The saturation field of the Kondo lattice model on the zigzag ladder

Spin-½ electrons move on an infinite one-dimensional lattice. Each site i also has a localized spin ½, labelled i′. The bonds are of two types:
  α (first neighbours): j–(j+1), with t = 1
  β (second neighbours): j–(j+2), with t = 0.5
Each site has four bonds.

  H = −Σ_bonds t T_ij + Σ_sites J_K S_i·S_i′,

with T_ij = Σ_σ (c†_iσ c_jσ + h.c.), n_i = n_i↑ + n_i↓ and S_i the spin at i. Here J_K = 0.5. There is n = 1 electron per site. A field adds −ω times the total Sᶻ. What is the least ω = ω_c at which the state with all spins up is a ground state?

Bounds are rounded outwards (lower ones down, upper ones up), and Lanczos's values of Δ up; a tiny safety margin can shift even round values. Percentages come from the printed bounds.

A lower bound on ω_c. The polarized state cannot hop, and is an eigenstate of H with energy 0.125 per site. If one flipped spin changes H by Δ, a dilute gas of them wins for ω < −Δ. Apply S⁻_i, summed over the cells R with phase exp(ikR) at k = π. Lanczos's recursion from this state has the diagonal elements −0.25, −0.25, −0.25, −0.25, −0.25 and squared couplings 8.0625, 512/129, 520/129, 258/65. Two vectors give Δ = −0.25 − √(0 + 8.0625) ≤ −3.0894, and further ones −3.7186, −3.9497 and −4.0572.
A larger basis has every configuration, up to translation, that H reaches in a few steps from a flip within one site. With 50 of them, the lowest Δ is about −0.500 at k = 0, −2.031 at π/6, −3.501 at π/3, −4.431 at π/2, −4.733 at 2π/3, −4.515 at 5π/6 and −4.243 at π. At k = 2π/3 the proved bounds are:
steps | configurations | ω_c is at least
1 | 6 | 3.7674
2 | 10 | 4.3578
3 | 14 | 4.5425
4 | 18 | 4.6223
6 | 26 | 4.6878
9 | 38 | 4.7207
12 | 50 | 4.7331
The flip can also fall apart. A hole at k = 2π/3 changes H by at most −1.6249, and a distant down electron at k = 0 by at most −3.1250, so ω_c ≥ 4.7499, which is better.

An upper bound. Spread the terms of one cell of H − ωSᶻ − μ Σ n_i over equivalent places in a cluster operator h, or in several (I, II, …). The whole is then a positive sum of symmetric copies of these, so if all spins up is lowest in each, it is an exact ground state. The table has the least ω for which this was proved, with each type of term's total shared equally and with the shares optimized. In equal sharing, each of several clusters counts once for every symmetric copy that it has per cell.
row | sites | bonds | equal weights | optimized | excess over 4.7499 | seconds
(a) | 0 1; 0 2 | 1α; 1β | 8.254 | 6.256 | 32% | 0.1
(b) | 0 1 2 | 2α 1β | 4.755 | 4.755 | 0.11% | 0.1
(c) | 0 1 2 3 | 3α 2β | 5.107 | 4.754 | 0.086% | 0.6

Row (a), with sites numbered from 1 as listed, has bonds α 12 in I and β 12 in II. At ω = 6.26 and μ = 0, take
  h on I = −T_12 + 0.247(S_1·S_1′ + S_2·S_2′)/2 − 4.128(Sᶻ_1 + Sᶻ_2)/2 − 3.091(Sᶻ_1′ + Sᶻ_2′)/2.
  h on II = −0.5 T_12 + 0.253(S_1·S_1′ + S_2·S_2′)/2 − 2.132(Sᶻ_1 + Sᶻ_2)/2 − 3.169(Sᶻ_1′ + Sᶻ_2′)/2.
All spins up has −3.54775 and −2.58725. With Sᶻ lower by ½, 1, 3/2, … the lowest levels exceed that by about 0.001, 0.001, 1.51, 1.54, 3.03, 3.09, 5.16, 7.22 on I; 0.001, 0.001, 1.00, 1.58, 2.61, 3.17, 4.24, 5.30 on II. So ω_c ≤ 6.26. The table's 6.256 has a separate certificate, not shown, with less rounded coefficients.

Row (b) has bonds α 12 23, β 13. At ω = 4.76 and μ = −0.748, take
  h = −(T_12 + T_23)/2 − 0.5 T_13 + 0.333(S_1·S_1′ + S_3·S_3′)/2 + 0.167 S_2·S_2′ + 0.499(n_1 + n_3)/2 + 0.249 n_2 − 3.173(Sᶻ_1 + Sᶻ_3)/2 − 1.587 Sᶻ_2 − 3.173(Sᶻ_1′ + Sᶻ_3′)/2 − 1.587 Sᶻ_2′.
All spins up has −3.887. The levels exceed that by about 0.001, 0.002, 0.003, 1.45, 1.59, 3.00, 3.17, 4.62, 4.76, 6.35, 7.93, 9.52. So ω_c ≤ 4.76. The table's 4.755 has a separate certificate.

Result: 4.7499 ≤ ω_c ≤ 4.754. So no larger complex can lie more than 0.0041 per flip below the best of the trial states. The upper bound comes from row (c), by a separate certificate that is not shown.